Handy–Bessis bounds for a linear rotor in the potential 2 cos²θ − 40 cos³θ − 50 cos⁶θ, with M = 1

A linear rigid rotor at an angle θ to a field has H = J² + V, with V = 2 cos²θ − 40 cos³θ − 50 cos⁶θ, in units of its rotational constant. Its angular momentum about the field is M = 1, and J is not truncated. Bound the lowest level of this sector, E₀.

Bounds, including derived ones, are rounded outwards (lower ones down, upper ones up). Widths and widening factors come from the printed numbers, and keep two significant digits.

Let z = cos θ, with a prime for d/dz. The lowest state has no node, so μₜ = ∫zᵗ Gψ dz, with G = (1 − z²)^(1/2), are the moments of a positive measure. For a test function Gh, (H − E)Gh = GR with
  R = (z² − 1)h″ + 4zh′ + (−50z⁶ − 40z³ + 2z² + 2 − E)h.
At E = E₀, ∫GRψ dz = 0. Taking h = zᵗ gives
  −50μₜ₊₆ − 40μₜ₊₃ + 2μₜ₊₂ + [(t + 1)(t + 2) − E]μₜ − t(t − 1)μₜ₋₂ = 0
With μ₀ = 1, in terms of E, μ₁, μ₂, μ₃, μ₄ and μ₅,
  μ₆ = 0.04 − 0.02E + 0.04μ₂ − 0.8μ₃
  μ₇ = 0.12μ₁ − 0.02Eμ₁ + 0.04μ₃ − 0.8μ₄
  μ₈ = −0.04 + 0.24μ₂ − 0.02Eμ₂ + 0.04μ₄ − 0.8μ₅
  μ₉ = −0.032 + 0.016E − 0.12μ₁ − 0.032μ₂ + 1.04μ₃ − 0.02Eμ₃ + 0.04μ₅

Their Hankel matrix must be positive, also when weighted by 1 − z². For instance,
  μ₄μ₆ − μ₅² = 0.04μ₄ − 0.02Eμ₄ + 0.04μ₂μ₄ − 0.8μ₃μ₄ − μ₅² ≥ 0
Where that fails, some h has R > 0, which the integral above forbids at E₀. At E = −46,
  h = z⁶ − 2z⁵ + z⁴ + 0.2z³ − 0.28z + 0.1117
  h′ = 6z⁵ − 10z⁴ + 4z³ + 0.6z² − 0.28
  h″ = 30z⁴ − 40z³ + 12z² + 1.2z
  R = −50z¹² + 100z¹¹ − 50z¹⁰ − 50z⁹ + 82z⁸ − 30z⁷ + 90.415z⁶ − 175.6z⁵ + 57.2z⁴ + 48.172z³ − 11.7766z² − 15.76z + 5.3616
R is positive for −1 < z < 1, with minimum 0.0057 at z ≈ 0.829. As h > 0 too, the local energy E + R/h exceeds E, and E₀ > −46 (Barta).
At E = −40,
  h = z⁸ − 3z⁷ + 3.5z⁶ − 2z⁵ + 0.72z⁴ − 0.36z³ + 0.222z² − 0.0824z + 0.01443
  h′ = 8z⁷ − 21z⁶ + 21z⁵ − 10z⁴ + 2.88z³ − 1.08z² + 0.444z − 0.0824
  h″ = 56z⁶ − 126z⁵ + 105z⁴ − 40z³ + 8.64z² − 2.16z + 0.444
  R = −50z¹⁴ + 150z¹³ − 175z¹² + 60z¹¹ + 86z¹⁰ − 128z⁹ + 205.9z⁸ − 364.68z⁷ + 295.1185z⁶ − 47.6z⁵ − 50.86z⁴ + 17.658z³ + 2.93286z² − 1.6304z + 0.16206
R is positive for −1 < z < 1, with minimum 5.3×10⁻⁴ at z ≈ 0.873. Also h > 0, so E₀ > −40.
At E = −30,
  h = −z⁶ + 2.6z⁴ − 2.8z³ + 1.3z² − 0.39z + 0.0855
  h′ = −6z⁵ + 10.4z³ − 8.4z² + 2.6z − 0.39
  h″ = −30z⁴ + 31.2z² − 16.8z + 2.6
  R = 50z¹² − 130z¹⁰ + 180z⁹ − 67z⁸ − 84.5z⁷ + 26.925z⁶ − 57.6z⁵ + 204.2z⁴ − 144.2z³ + 23.571z² + 2.76z + 0.136
R is positive for −1 < z < 1, with minimum 0.0048 at z ≈ 0.860. Here h changes sign at z ≈ 0.661. Kept only where h < 0, so that hR < 0, the test function is a trial state of energy below E, so E₀ < −30.
At E = −35,
  h = −z⁸ + 4z⁶ − 5z⁵ + 2.1z⁴ − 0.2z³ + 0.1z² − 0.15z + 0.0455
  h′ = −8z⁷ + 24z⁵ − 25z⁴ + 8.4z³ − 0.6z² + 0.2z − 0.15
  h″ = −56z⁶ + 120z⁴ − 100z³ + 25.2z² − 1.2z + 0.2
  R = 50z¹⁴ − 200z¹² + 290z¹¹ − 107z¹⁰ − 150z⁹ + 78z⁸ − 86.5z⁷ + 429.925z⁶ − 389.4z⁵ + 22.7z⁴ + 86.88z³ − 20.409z² − 4.95z + 1.4835
R is positive for −1 < z < 1, with minimum 0.0045 at z ≈ 0.701. Here h changes sign at z ≈ 0.646, so E₀ < −35.
The table has the best bounds found as more moments are used, each with an exactly checked h. Diagonalization guides the search for E. The interval's width is relative to the first excitation energy in this sector, E₁ − E₀ ≈ 33.0.

moments up to | matrix size | E₀ | width | seconds
z⁶ | 4 | [−87, 12] | 3.0 | 0.04
z⁸ | 5 | [−63, 2] | 2.0 | 0.04
z¹⁰ | 6 | [−51, −15] | 1.1 | 0.06
z¹² | 7 | [−44, −31] | 0.39 | 0.06
z¹⁴ | 8 | [−39.6, −35.7] | 0.12 | 0.07
z¹⁶ | 9 | [−38.2, −37.05] | 0.035 | 0.07
z²⁰ | 11 | [−37.550, −37.496] | 0.0016 | 0.1
z²⁴ | 13 | [−37.5215, −37.5196] | 5.8×10⁻⁵ | 0.2
z²⁸ | 15 | [−37.520508, −37.520461] | 1.4×10⁻⁶ | 0.2
z³² | 17 | [−37.5204840, −37.5204830] | 3.0×10⁻⁸ | 0.4

With moments up to z¹⁶: leaving out the matrix weighted by 1 − z² widens the interval to [−154, −21], by a factor of 120.

Perturbation theory about the free rotor multiplies its lowest state by 1 + h₁ + h₂ + …, with
  h₁ = (6300z + 1872z² + 4200z³ + 1875z⁴ + 1750z⁶)/1890
Its partial sums, of the terms as rounded, compare with the best bounds on E₀ as follows.

order | energy term | sum | (sum − nearer bound)/(E₁ − E₀)
0 and 1 | 2/105 ≈ 0.019 | 0.019 | 1.1
2 | ≈ −17.946 | −17.927 | 0.59
3 | ≈ −55.116 | −73.043 | −1.1
4 | ≈ −162.189 | −235.232 | −6.0
5 | ≈ −351.814 | −587.046 | −17

Let E* be the lowest level for M = 2. With test functions (1 − z²) h,
  R = (z² − 1)h″ + 6zh′ + (−50z⁶ − 40z³ + 2z² + 6 − E)h
  −50μₜ₊₆ − 40μₜ₊₃ + 2μₜ₊₂ + [(t + 2)(t + 3) − E]μₜ − t(t − 1)μₜ₋₂ = 0
  μ₆ = 0.12 − 0.02E + 0.04μ₂ − 0.8μ₃
  μ₇ = 0.24μ₁ − 0.02Eμ₁ + 0.04μ₃ − 0.8μ₄
  μ₈ = −0.04 + 0.4μ₂ − 0.02Eμ₂ + 0.04μ₄ − 0.8μ₅
At E = −27,
  h = z⁶ − 2z⁵ + 1.3z⁴ − 0.2z³ − 0.01z² − 0.068z + 0.0336
  h′ = 6z⁵ − 10z⁴ + 5.2z³ − 0.6z² − 0.02z − 0.068
  h″ = 30z⁴ − 40z³ + 15.6z² − 1.2z − 0.02
  R = −50z¹² + 100z¹¹ − 65z¹⁰ − 30z⁹ + 82.5z⁸ − 52.6z⁷ + 107.92z⁶ − 166z⁵ + 62.4z⁴ + 27.12z³ − 16.0028z² − 1.452z + 1.1288
R is positive for −1 < z < 1, with minimum 0.0029 at z ≈ 0.751. Also h > 0, so E* > −27.
At E = 10,
  h = z⁴ − 1000z − 1000
  h′ = 4z³ − 1000
  h″ = 12z²
  R = −50z¹⁰ + 49960z⁷ + 50002z⁶ + 40032z⁴ + 38000z³ − 2012z² − 2000z + 4000
R is positive for −1 < z < 1, with minimum 2400 at z ≈ −0.598. Here h changes sign at z ≈ −0.999, so E* < 10.
Moments up to z³² put E* in [−15.5103137, −15.5103120], and E* − E₀ in [22.0101693, 22.0101720].